Rydberg blockade on a 20-site patch of the triangular lattice, at detuning Δ = 1.5

20 atoms sit on a triangular grid of spacing 1 (dots are empty):
 .   1   .   .
   .   2   .
 3   4   5   .
   6   7   8
 9  10  11  12
  13  14  15
16  17  18   .
   .  19   .
 .  20   .   .
A radius of 1.3 blockades 39 pairs. No such pair may be doubly excited. In units of half the Rabi frequency, H = −Σ σˣᵢ − Δk on the allowed configurations, where k counts excited atoms and Δ = 1.5. Bound the lowest energy E₀.

Bounds, including those on Hψ/ψ, ⟨k⟩ and the cliques' levels, are rounded outwards (lower ones down, upper ones up). Widths come from the printed bounds.

Keeping the blockade only inside the cliques {1,2}, {3,4,6}, {5,7,8}, {9,10,13}, {11,12,15}, {14,17,18}, {16}, {19,20} enlarges the space, which can only lower the energy. Each clique is then a superatom whose drive grows as √size, with lowest level −(1.5 + √(2.25 + 4×3))/2 > −2.638, −(1.5 + √(2.25 + 4×2))/2 > −2.351 and −(1.5 + √(2.25 + 4×1))/2 = −2, so E₀ ≥ −5×2.638 − 2×2.351 − 2 = −19.892.

Off-diagonal elements are ≤ 0, so E₀ ≥ min Hψ/ψ for any ψ > 0 (Barta). The N(k) configurations with k excitations leave at most F(k) atoms free to be excited. Take ψ = 0.95ᵏ. Then Hψ/ψ (last column) is lowest for an excited set that leaves the most free:
k | N | such a set | its free atoms | F | −k/0.95 − 1.5k − 0.95F ≥
0 | 1 | {} | {1…20} | 20 | −19
1 | 20 | {1} | {3…20} | 18 | −19.66
2 | 151 | {1,20} | {3…18} | 16 | −20.31
3 | 556 | {1,3,20} | {5,7…18} | 13 | −20.01
4 | 1080 | {1,3,5,20} | {9…18} | 10 | −19.72
5 | 1116 | {1,3,9,16,20} | {5,7,8,11,12,14,15,18} | 8 | −20.37
6 | 587 | {1,3,5,9,16,20} | {11,12,14,15,18} | 5 | −20.07
7 | 140 | {1,3,5,9,12,14,16} | {19,20} | 2 | −19.77
8 | 11 | {1,3,5,9,11,16,18,20} | {} | 0 | −20.43
So this ψ gives E₀ ≥ −20.43. From above, ψ = 1.3ᵏ weights the rows by N×1.69ᵏ ≈ 1, 33.8, 431, 2684, 8810, 15,385, 13,676, 5512, 732. The unrounded weights give ⟨k⟩ ≥ 5.238, so E₀ ≤ −(1.5 + 2/1.3)⟨k⟩ ≤ −15.91.

Now let ψ be any function of k. Barta gives E₀ ≥ −20.06 if every ratio r(k) = ψ(k+1)/ψ(k) has F(k)r(k) ≤ 20.06 − 1.5k − k/r(k−1). Rounding each down:
  r(0) = 20.06/20 → 1.003
  r(1) = (20.06 − 1.5 − 1/1.003)/18 → 0.975
  r(2) = (20.06 − 3 − 2/0.975)/16 → 0.938
  r(3) = (20.06 − 4.5 − 3/0.938)/13 → 0.95
  r(4) = (20.06 − 6 − 4/0.95)/10 → 0.984
  r(5) = (20.06 − 7.5 − 5/0.984)/8 → 0.934
  r(6) = (20.06 − 9 − 6/0.934)/5 → 0.927
  r(7) = (20.06 − 10.5 − 7/0.927)/2 → 1.004
and finally 20.06 − 12 − 8/1.004 ≈ 0.092 ≥ 0. This is a tridiagonal eigenproblem with squared off-diagonals (k+1)F(k) = 20, 36, 48, 52, 50, 48, 35, 16. Rayleigh's upper bound replaces F(k) by its mean (k+1)N(k+1)/N(k), giving 20, 2²×151/20 ≈ 30.2, 3²×556/151 ≈ 33.1, 4²×1080/556 ≈ 31.1, 5²×1116/1080 ≈ 25.8, 6²×587/1116 ≈ 18.9, 7²×140/587 ≈ 11.7, 8²×11/140 ≈ 5.03.

Or each excited atom brings its own factor:
atoms | neighbours | factor | true occupation ≈
1, 20 | 1: {2} | 1.26 | 0.61
3, 16 | 3: {4,6} | 1.33 | 0.77
2, 19 | 2: {1,4,5} | 1.04 | 0.14
9 | 9: {6,10,13} | 1.21 | 0.72
12 | 12: {8,11,15} | 1.15 | 0.68
5, 18 | 5: {2,4,7,8} | 1 | 0.30
8, 15 | 8: {5,7,11,12} | 0.68 | 0.02
4, 17 | 4: {2,3,5,6,7} | 0.68 | 0.01
6, 13 | 6: {3,4,7,9,10} | 0.52 | 0.004
7, 14 | 7: {4,5,6,8,10,11} | 1.01 | 0.38
10 | 10: {6,7,9,11,13,14} | 0.87 | 0.03
11 | 11: {7,8,10,12,14,15} | 0.84 | 0.03
Of the 3662 configurations, none is worse than the first of these three:
  {1,5,6,11,13,18,20} excited, none free: −10.5 − 2/1.26 − 2/1 − 2/0.52 − 1/0.84 ≥ −19.124
  {1,4,8,10,15,17,20} excited, none free: −10.5 − 2/1.26 − 4/0.68 − 1/0.87 ≥ −19.120
  {1,3,5,10,12,16,18,20} excited, none free: −12 − 2/1.26 − 2/1.33 − 2/1 − 1/0.87 − 1/1.15 ≥ −19.111
So E₀ ≥ −19.124, against −20.43 with one factor.

Barta's and Rayleigh's bounds, each optimized separately, with parameters counted after symmetry and widths relative to the 5.239 that driving provably gains below −12:
  ψ(k), from the two tridiagonal eigenvalues (8 parameters): [−20.0517, −16.0146], 77%
  a factor per excited atom (12 parameters): [−19.1099, −17.1716], 37%
  × a function of k (19 parameters): [−18.4769, −17.1760], 25%
  × a factor per free atom (29 parameters, 0.4 s): [−17.6194, −17.2297], 7.4%
  × pair factors at distance 2 in the blockade graph (54 parameters, 2 s): [−17.4919, −17.2323], 5.0%
  eigenvector (all 3662 configurations): [−17.2391, −17.2390]

Eigenvectors also give E₀ ≥ −15.8073 at Δ = 1.25 and −18.7599 at 1.75. By concavity in Δ, the ground state's ⟨k⟩ lies between 4(17.239 − 15.8073) = 5.7268 and 4(18.7599 − 17.239) = 6.0836.